A renormalized lower bound for a spin-½ chain with XXX, X and Z terms

Each site n ∈ ℤ has a spin ½, with Pauli matrices Xₙ, Yₙ, Zₙ, and

H = Σₙ [−XₙXₙ₊₁Xₙ₊₂ + 2 Xₙ − 1.5 Zₙ].

Bound the ground-state energy per site, e, by consistent marginals that a matrix-product tensor compresses.

Bounds are rounded outwards (lower ones down, upper ones up). Gaps come from the printed numbers.

Take the matrix-product state with A(↑) = [[15, 1], [−1, 2]] and A(↓) = [[−5, 5], [−5, −7]]. On the entries 11, 12, 22 of a symmetric M, its transfer map M → ΣAMAᵀ is [[250, −20, 26], [10, 39, −33], [26, 66, 53]], with leading eigenvalue 253.09. Contracting with the left and right fixed points [[0.878, −0.022], [−0.022, 0.122]] and [[0.878, 0.022], [0.022, 0.122]] (shown rounded) gives ⟨XₙXₙ₊₁Xₙ₊₂⟩ = 0.0672, ⟨Xₙ⟩ = −0.5456 and ⟨Zₙ⟩ = 0.7609, so e ≤ −2.2997. Bond dimension χ = 16 gives e ≤ −2.322655. The best product state found has −2.187293, which puts the correlation energy at about 0.135362. Gaps to −2.322655, in brackets below, are fractions of that.

Minimizing the energy over density matrices of a window whose left and right marginals agree gives e ≥ −2.444 on 3 sites (90%), −2.345 on 4 (17%), −2.335 on 5 (9.1%), −2.3305 on 6 (5.8%) and −2.3246 on 7 (1.4%), the last in 3 s.

Beyond six sites, keep only ω = (1⊗W⊗1)ρ(1⊗W⊗1)ᵀ, of side 4χ², where W sends the inner spins to the product of their matrices: ↑↑ → [[224, 17], [−17, 3]], ↑↓ → [[−80, 68], [−5, −19]], ↓↑ → [[−80, 5], [−68, −19]], ↓↓ → [[0, −60], [60, 24]], and so on. If R and L multiply in one more spin's matrix on the right and on the left, the next length's ω′ ⪰ 0 has tr_right ω′ = (1⊗R)ω(1⊗R)ᵀ and tr_left ω′ = (L⊗1)ω(L⊗1)ᵀ. The true state meets all these conditions whatever the tensor, so each entry below is a lower bound on e. A column ends when it stalls, closes the gap or grows costly.

sites | side of ρ | the tensor above | a χ = 3 tensor with energy −2.32250 | a χ = 4 tensor with energy −2.322615
8 | 256 | −2.3250 (1.7%), 0.3 s | −2.3238 (0.85%), 1 s | −2.3237 (0.77%), 6 s
12 | 4096 | −2.3249 (1.7%), 0.5 s | −2.32278 (0.092%), 3 s | −2.32278 (0.092%), 15 s
16 | 65536 | not run | −2.322704 (0.036%), 4 s | −2.322698 (0.032%), 27 s
24 | 2²⁴ | not run | −2.322688 (0.024%), 8 s | −2.322682 (0.020%), 53 s
32 | 2³² | not run | −2.322688 (0.024%), 9 s | not run

Compression leaves a gap of 0.000027 at best in this table, 72 times smaller than the 0.001945 of seven full sites. A random χ = 2 tensor gives −2.32921 (4.8%) on 12 sites. Altogether −2.322682 ≤ e ≤ −2.322655. The lower bound comes from the table's entry for 24 sites and χ = 4, and the upper from the state with χ = 16, by separate certificates that are not printed.

uncertified mean | optimum on 24 sites, χ = 4 | a trial state of large χ
XₙXₙ₊₁Xₙ₊₂ | 0.1442 | 0.1440
Xₙ | −0.5188 | −0.5189
Zₙ | 0.7605 | 0.7606